Three lower bounds compared for a particle on the 4-sphere

(a) A particle on the unit 4-sphere has H = −∇² + V with V = −2 cos θ + (1/4) cos³θ (ħ²/2m = 1), where θ is the angle from a pole. E₀ is its lowest energy. Bound E₀ by a solvable potential, by a factorization and by Temple's inequality.
(b) As in (a), with V = −2 cos θ + 2 cos³θ.

Bounds are rounded outwards (lower ones down, upper ones up), and energy variances are rounded up. Gaps, percentages and ratios of misses come from the rounded numbers as printed.

(a) The ground state has no node, so work among functions of θ alone. Here ∇²ψ = ψ″ + 3ψ′ cot θ, with weight sin³θ. With c = cos θ ∈ [−1, 1], V = c³/4 − 2c.

Without V, level n is n(n + 3). Since
  V + 7/4 = c³/4 − 2c + 7/4 = (1 − c)[(1 − c)(c/4 + 1/2) + 5/4] ≥ 0
min–max gives E₀ ≥ −7/4.

For real W(θ), integrating ‖ψ′ + Wψ‖² by parts gives H = A†A + U, with A = d/dθ + W and U = V + div W − W², where div W = W′ + 3W cot θ. As A†A ≥ 0, E₀ ≥ inf U, and a number lies under U if the difference can be written with no negative term. With W = (bc² + a) sin θ, U = b²c⁶ + (2ab − b²)c⁴ + (6b + 1/4)c³ + (a² − 2ab)c² + (4a − 2b − 2)c − a², and inf U is largest near a = 0.451 and b = −0.0651. For W = (9/20 − 13c²/200) sin θ,
  div W = 193c/100 − 39c³/100 and W² = −169c⁶/40000 + 2509c⁴/40000 − 261c²/1000 + 81/400
  U = 169c⁶/40000 − 2509c⁴/40000 − 7c³/50 + 261c²/1000 − 7c/100 − 81/400
  U + 21/100 = (1 − c)[(25/192)(c − 6/25)² + c²(c + 1)[(169/40000)(c + 1)(1 − c) + 2171/40000] + 47c²/4800] ≥ 0
so E₀ ≥ −21/100 = −0.21.

Let E₁ be the next level in this sector. Without V, level n is n(n + 3). Since
  V + 7/4 = c³/4 − 2c + 7/4 = (1 − c)[(1 − c)(c/4 + 1/2) + 5/4] ≥ 0
min–max gives E₁ ≥ 4 − 7/4 = 9/4. If E₁ ≥ ρ, then (H − E₀)(H − ρ) ≥ 0, so a state of mean energy η < ρ and variance σ² gives Temple's bounds η − σ²/(ρ − η) ≤ E₀ ≤ η.

For ψ = 1 + c/2, Hψ = c⁴/8 + c³/4 − c². Averaging over the normalized measure, ⟨cⁿ⁺²⟩/⟨cⁿ⟩ = (n + 1)/(n + 5) and odd moments vanish, so ⟨c²⟩ = 1/5, ⟨c⁴⟩ = 3/35, ⟨c⁶⟩ = 1/21 and ⟨c⁸⟩ = 1/33. Then
  ‖ψ‖² = ⟨c²/4 + c + 1⟩ = 1/20 + 1 = 21/20
  (ψ, Hψ) = ⟨c⁵/16 + c⁴/4 − c³/4 − c²⟩ = 3/140 − 1/5 = −5/28
  ‖Hψ‖² = ⟨c⁸/64 + c⁷/16 − 3c⁶/16 − c⁵/2 + c⁴⟩ = 1/2112 − 1/112 + 3/35 = 5711/73920
so η = (−5/28)/(21/20) = −25/147 and σ² = (5711/73920)/(21/20) − (25/147)² < 0.0447. Thus E₀ ≥ −25/147 − 0.0447/(9/4 + 25/147) > −0.1886.

So −0.1886 ≤ E₀ ≤ −0.1700, a gap of 1.2% of the zero-point energy (1.58). Numerically (uncertified) E₀ ≈ −0.17481. On the same scale the lower bounds −1.7500, −0.2100 and −0.1886 miss it by 100%, 2.2% and 0.87%, and the upper by 0.30%. Here Temple's inequality comes 0.03519/0.01379 ≈ 2.6 times closer than the factorization.

(b) With c = cos θ ∈ [−1, 1], V = 2c³ − 2c.

Without V, level n is n(n + 3). Since
  V + 4/5 = 2c³ − 2c + 4/5 = (c − 3/5)²(2c + 11/5) + (1/5)(c − 1/5)² ≥ 0
min–max gives E₀ ≥ −4/5.

With W = (bc² + a) sin θ, U = b²c⁶ + (2ab − b²)c⁴ + (6b + 2)c³ + (a² − 2ab)c² + (4a − 2b − 2)c − a², and inf U is largest near a = 0.315 and b = −0.340. For W = (13/40 − 7c²/20) sin θ,
  div W = 2c − 21c³/10 and W² = −49c⁶/400 + 7c⁴/20 − 533c²/1600 + 169/1600
  U = 49c⁶/400 − 7c⁴/20 − c³/10 + 533c²/1600 − 169/1600
  U + 53/500 = c²(1 − c)[(c + 1)[(49/400)(c + 1)(1 − c) + 21/200] + 1/10] + 9c²/1600 + 3/8000 ≥ 0
so E₀ ≥ −53/500 = −0.106.

Without V, level n is n(n + 3). Since
  V + 4/5 = 2c³ − 2c + 4/5 = (c − 3/5)²(2c + 11/5) + (1/5)(c − 1/5)² ≥ 0
min–max gives E₁ ≥ 4 − 4/5 = 16/5.

For ψ = 1 + c/4, Hψ = c⁴/2 + 2c³ − c²/2 − c. Averaging over the normalized measure, ⟨cⁿ⁺²⟩/⟨cⁿ⟩ = (n + 1)/(n + 5) and odd moments vanish, so ⟨c²⟩ = 1/5, ⟨c⁴⟩ = 3/35, ⟨c⁶⟩ = 1/21 and ⟨c⁸⟩ = 1/33. Then
  ‖ψ‖² = ⟨c²/16 + c/2 + 1⟩ = 1/80 + 1 = 81/80
  (ψ, Hψ) = ⟨c⁵/8 + c⁴ + 15c³/8 − 3c²/4 − c⟩ = 3/35 − 3/20 = −9/140
  ‖Hψ‖² = ⟨c⁸/4 + 2c⁷ + 7c⁶/2 − 3c⁵ − 15c⁴/4 + c³ + c²⟩ = 1/132 + 1/6 − 9/28 + 1/5 = 61/1155
so η = (−9/140)/(81/80) = −4/63 and σ² = (61/1155)/(81/80) − (4/63)² < 0.0482. Thus E₀ ≥ −4/63 − 0.0482/(16/5 + 4/63) > −0.0783.

So −0.0783 ≤ E₀ ≤ −0.0634, a gap of 2.1% of the zero-point energy (0.703). Numerically (uncertified) E₀ ≈ −0.06681. On the same scale the lower bounds −0.8000, −0.1060 and −0.0783 miss it by 104%, 5.6% and 1.6%, and the upper by 0.49%. Here Temple's inequality comes 0.03919/0.01149 ≈ 3.4 times closer than the factorization.